A parabolic quantum dot with Rashba coupling in a magnetic field

An electron in the continuum plane has H = ½π² + ½r² + 0.25(σ_xπ_y − σ_yπ_x) − 0.1σ_z, with π = p + 0.75(−y, x) for a field B = 1.5, Pauli matrices σ and ħ = m = e = 1. Enclose E, the second level with J = L_z + σ_z/2 = 3/2.

Bounds, including intermediate ones, are rounded outwards (lower ones down, upper ones up). Relative gaps and percentages come from the printed numbers.

The Fock–Darwin frequencies are Ω = √(1 + 0.5625) = 1.25 and Ω ± B/2 = 2 and 0.5. With n₊ and n₋ circular quanta, L_z = n₊ − n₋ and the energy is 1.25 + 2n₊ + ½n₋ − 0.1σ_z. The coupling raises n₊ while turning ↑ to ↓, with the squared element (0.25·2)²(n₊ + 1)/1.25 = 0.2(n₊ + 1), and raises n₋ while turning ↓ to ↑, with 0.0125(n₋ + 1). The sector is a chain with energies aᵢ and bonds bᵢ from i to i + 1:
i | n₊, n₋, spin | aᵢ | bᵢ²
0 | 1, 0, ↑ | 3.15 | 0.4
1 | 2, 0, ↓ | 5.35 | 0.0125
2 | 2, 1, ↑ | 5.65 | 0.6
3 | 3, 1, ↓ | 7.85 | 0.025
4 | 3, 2, ↑ | 8.15 | 0.8
5 | 4, 2, ↓ | 10.35 | 0.0375
6 | 4, 3, ↑ | 10.65 | 1
7 | 5, 3, ↓ | 12.85 | 0.05

Cutting the chain gives upper bounds. For lower bounds, Cauchy–Schwarz trades each bond b of the tail for shifts −w and −b²/w of its two sites. If the tail then stays above ε, there are at most as many levels below ε as negative pivots dᵢ = aᵢ − ε − bᵢ²/dᵢ₊₁.

Keep 3 sites, with w alternating between 0.25 and 0.0098 from b₂ on. Site 3 becomes 7.85 − 0.0098 − 0.6/0.25 ≥ 5.44, and site 4 becomes 8.15 − 0.25 − 0.025/0.0098 ≥ 5.34. Every two sites these rise by 1.7 and 1.2. At ε = 5.33:
  d₂ = 0.32 − 0.25 ≈ 0.0700
  d₁ = 0.02 − 0.0125/0.0700 ≈ −0.1586
  d₀ = −2.18 + 0.4/0.1586 ≈ 0.34
With one negative pivot, E ≥ 5.33. The plain cut at ε = 5.46 has
  d₂ = 0.19
  d₁ = −0.11 − 0.0125/0.190 ≈ −0.1758
  d₀ = −2.31 + 0.4/0.1758 ≈ −0.035
With two negative pivots, E ≤ 5.46.

Keep 6 sites, with w alternating between 0.0073 and 0.14 from b₅ on. Site 6 becomes 10.65 − 0.14 − 0.0375/0.0073 ≥ 5.373013698, and site 7 becomes 12.85 − 0.0073 − 1/0.14 ≥ 5.699842857. Every two sites these rise by 0.79 and 1.1. At ε = 5.343519740:
  d₅ = 5.00648026 − 0.0073 ≈ 4.99918
  d₄ = 2.80648026 − 0.8/4.99918 ≈ 2.646454
  d₃ = 2.50648026 − 0.025/2.646454 ≈ 2.497033657
  d₂ = 0.30648026 − 0.6/2.497033657 ≈ 0.0661951528
  d₁ = 0.00648026 − 0.0125/0.0661951528 ≈ −0.18235531891
  d₀ = −2.19351974 + 0.4/0.18235531891 ≈ 0.000000045
With one negative pivot, E ≥ 5.343519740. The plain cut at ε = 5.343519796 has
  d₅ = 5.006480204
  d₄ = 2.806480204 − 0.8/5.006480204 ≈ 2.6466873021
  d₃ = 2.506480204 − 0.025/2.6466873021 ≈ 2.497034433818
  d₂ = 0.306480204 − 0.6/2.497034433818 ≈ 0.066195171533
  d₁ = 0.006480204 − 0.0125/0.066195171533 ≈ −0.18235532147
  d₀ = −2.193519796 + 0.4/0.18235532147 ≈ −0.000000041
With two negative pivots, E ≤ 5.343519796.

In exact arithmetic, with gaps relative to the oscillator energy 1.25:
sites | first w | lower | upper | relative gap | seconds
2 | 0.21 | 5.32 | 5.52 | 0.16 | 0.03
3 | 0.25 | 5.33 | 5.46 | 0.10 | 0.04
4 | 0.0095 | 5.34351 | 5.34414 | 5.0e-4 | 0.04
5 | 0.17 | 5.343517 | 5.343555 | 3.0e-5 | 0.04
6 | 0.0073 | 5.343519740 | 5.343519796 | 4.5e-8 | 0.04

The eigenstate's weights on sites 0 to 5 are about 0.0197, 0.2374, 0.6774, 0.0652, 2.3e-4 and 7.4e-6 (uncertified). They give ⟨σ_z⟩ ≈ 0.395. Second-order perturbation theory from site 1 gives 5.35 + 0.4/2.2 − 0.0125/0.3 ≈ 5.490, which is above the best upper bound by 12% of 1.25.

The lowest level at six values of J:
J | without the coupling | lower | upper
3/2 | 3.15 | 2.98081 | 2.98082
1/2 | 1.15 | 1.06238 | 1.06239
−1/2 | 1.35 | 1.30333 | 1.30334
−3/2 | 1.85 | 1.76784 | 1.76785
−5/2 | 2.35 | 2.23802 | 2.23803
−7/2 | 2.85 | 2.71178 | 2.71179
Of these, J = 1/2 is the lowest. Any other J has n₊ ≥ 2 or n₋ ≥ 4, so its quanta carry at least 2. Completing squares with a share 0.2 of that energy absorbs the coupling, and leaves at least 1.25 + 0.8·2 + min(−0.1 − 0.1/0.2, 0.1 − 0.025/0.2) ≥ 2.250, so J = 1/2 is the ground state.